Weighted clusters for the SU(3) Heisenberg model on the doubled diamond lattice, J = (1, 1)

SU(3) spins, each with three colours, sit on the infinite doubled diamond lattice (two copies, or layers, joined site by site). Its 3D cell has four sites (A1 to A4), and A4(1,0,0) is A4 shifted by (1,0,0) cells. Each cell's ten bonds form two symmetry classes:
class 1, J₁ = 1: A1–A4, A1–A4(1,0,0), A1–A4(0,1,0), A1–A4(0,0,−1), A2–A3, A2–A3(1,0,0), A2–A3(0,1,0), A2–A3(0,0,−1) (in a layer, making separate nets)
class 2, J₂ = 1: A1–A2, A3–A4 (rungs, making dimers)
H = Σ J Pᵢⱼ counts each bond once. Pᵢⱼ swaps two sites' colours. Bound the ground-state energy per site, e.

Bounds are rounded outwards (lower ones down, upper ones up), and a tiny safety margin can shift even round values. Unless stated otherwise, gaps and percentages come from the printed numbers.

Let p₁, p₂ be the means of ⟨P⟩ over each class. Then e = 2p₁ + 0.5 p₂. The contents of Young diagrams with at most three rows show 4p₁ + p₂ ≥ −2 on a five-arm star (A1, A2, A4, A4(1,0,0), A4(0,1,0), A4(0,0,−1)). Multiplying by 0.5 gives e ≥ −1.0000.

Any state bounds e from above. These repeat a unit along the given cell vectors, perhaps with commuting or disjoint gates on top, so that interval arithmetic can evaluate them on the infinite lattice.
optimized unit | repeated by | e ≤
four unentangled spins | (1,0,0) (0,1,0) (0,0,1) | 10⁻⁶
two 10-site clusters | (1,0,0) (1,−1,1) (0,2,3) | −0.3111
two 10-site clusters joined by six 3-site and one 2-site gate | (1,0,0) (1,−1,1) (0,2,3) | −0.4037

For Anderson's cluster bound, spread one cell's total couplings, 8 for p₁ and 2 for p₂, over the matching terms in a cluster, to make an operator W. Averaged over its symmetry copies, ⟨W⟩ = 4e in the ground state, so e ≥ λ/4 for its lowest eigenvalue λ. The weights can be tuned, and other terms added with weights that cancel over equivalent places, since neither changes that average. These are five of 21 clusters tried with tuned weights, each the best trade-off of bound and simplicity in its size range, except IV, picked as a weaker contrast:
I, A1 with four of its five neighbours: A1, A2, A4(1,0,0), A4(0,1,0), A4(0,0,−1)
II, A1 with its five neighbours: A1, A2, A4, A4(1,0,0), A4(0,1,0), A4(0,0,−1)
III, a class-1 bond with seven of its eight neighbours: A1, A4, A2, A1(−1,0,0), A1(0,−1,0), A1(0,0,1), A4(1,0,0), A4(0,1,0), A4(0,0,−1)
IV, A1 with four of its five neighbours and four further sites: A1, A4, A4(1,0,0), A4(0,1,0), A4(0,0,−1), A3, A3(1,0,0), A3(0,1,0), A3(0,0,−1)
V, a class-1 bond with its eight neighbours: A1, A4, A2, A3, A1(−1,0,0), A1(0,−1,0), A1(0,0,1), A4(1,0,0), A4(0,1,0), A4(0,0,−1)

The table has certified lower bounds on e, with the number of free weights in brackets. The gap is from a row's best bound to the best trial state's energy, relative to 1.2370, that state's depth below the infinite-temperature energy 5/6.
cluster | sites | bonds by class | equal weights | tuned weights | added pair terms | added three-site terms | gap | seconds
I | 5 | 3+1 | −1.3018 | none free | none free | none free | 73% | <0.1
II | 6 | 4+1 | −1.0001 | none free | none free | none free | 48% | <0.1
III | 9 | 7+1 | −1.3024 | −1.0001 (2) | −1.0001 (6) | −0.9914 (18) | 48% | 2
IV | 9 | 4+4 | −1.3495 | none free | −1.3495 (1) | −1.3120 (4) | 73% | 0.9
V | 10 | 8+2 | −1.1547 | −0.9829 (2) | −0.9578 (4) | not run | 45% | 2
On V, tuned weights close 23% of the gap from −1.1547 and added pair terms 3.3%. The 6 sites of II beat the 9 of IV by 0.3119.

Number the sites of V from 1 to 10. Each row's terms share its weight evenly.
for | terms | equal weight | mean in a ground state of that W | tuned weight
p₁ | 1–2 | 1 | 0.061 | 2.4
p₁ | 1–8, 1–9, 1–10, 2–5, 2–6, 2–7 | 6 | −0.595 | 5.4
p₁ | 3–4 | 1 | −0.883 | 0.2
p₂ | 1–3, 2–4 | 2 | −0.114 | 2
Equal weights let p₁ be −0.883 on 3–4 but 0.061 on the equivalent 1–2. Tuning gives these two terms the weights 0.20 and 2.4, and both means become −0.393 in a mixture of the tuned W's lowest states. For the Young diagrams [6,2,2], [4,3,3], [5,3,2], [4,4,2], [7,2,1], W's lowest levels are −3.9331, −3.9314, −3.8954, −3.8790, −3.6316, and no other sector goes below the least of them. With these rounded weights, interval Cholesky factorization proves W ≥ −3.9331, so e ≥ −0.9833. The table's −0.9829 comes from a separate certificate, with the weights tuned to seven decimals.

That optimum still tells apart operators that the lattice makes equivalent. Added terms equalize the sets (a) and (b) in turn.
set | added terms | mean just before its turn | weight
(a) | P on 1–4, 2–3 | 0.752 | 0.27
(a) | P on 3–8, 3–9, 3–10, 4–5, 4–6, 4–7 | 0.012 | −0.27
(b) | P on 1–5, 1–6, 1–7, 2–8, 2–9, 2–10 | 0.454 | 0.28
(b) | P on 5–6, 5–7, 6–7, 8–9, 8–10, 9–10 | 0.062 | −0.28
The four earlier weights are now 2.11, 5.62, 0.27, 2. With this rounding, W ≥ −3.8326, so e ≥ −0.9582, a gain of 0.0251. With unrounded weights, the two steps bring 58% and 42% of the gain. The table's −0.9578 comes from a separate certificate, with the weights tuned to seven decimals.

The best lower bound is the table's entry for V with added pair terms, whose certificate isn't printed. So −0.9578 ≤ e ≤ −0.4037, which is 0.4037 to 0.9578 below the unentangled state's 0.
uncertified mean | optimum of cluster V | best trial state | difference × coefficient in e
p₁ | −0.4108 | −0.1350 | 0.5516
p₂ | −0.2723 | −0.2676 | 0.0024
The last column adds up to 0.5540, which differs from cluster V's gap of 0.5541 owing to rounding.

Reusing cluster II, without added terms, at other values of J₂ gives these bounds, beside its uncertified means:
J₂ | e ≥ | p₁ | p₂
0.25 | −0.9812 | −0.50 | 0.10
0.5 | −0.9748 | −0.49 | 0.00
0.75 | −0.9812 | −0.47 | −0.10
1.25 | −1.1251 | −0.25 | −1.00
1.5 | −1.2501 | −0.25 | −1.00
2 | −1.5001 | −0.25 | −1.00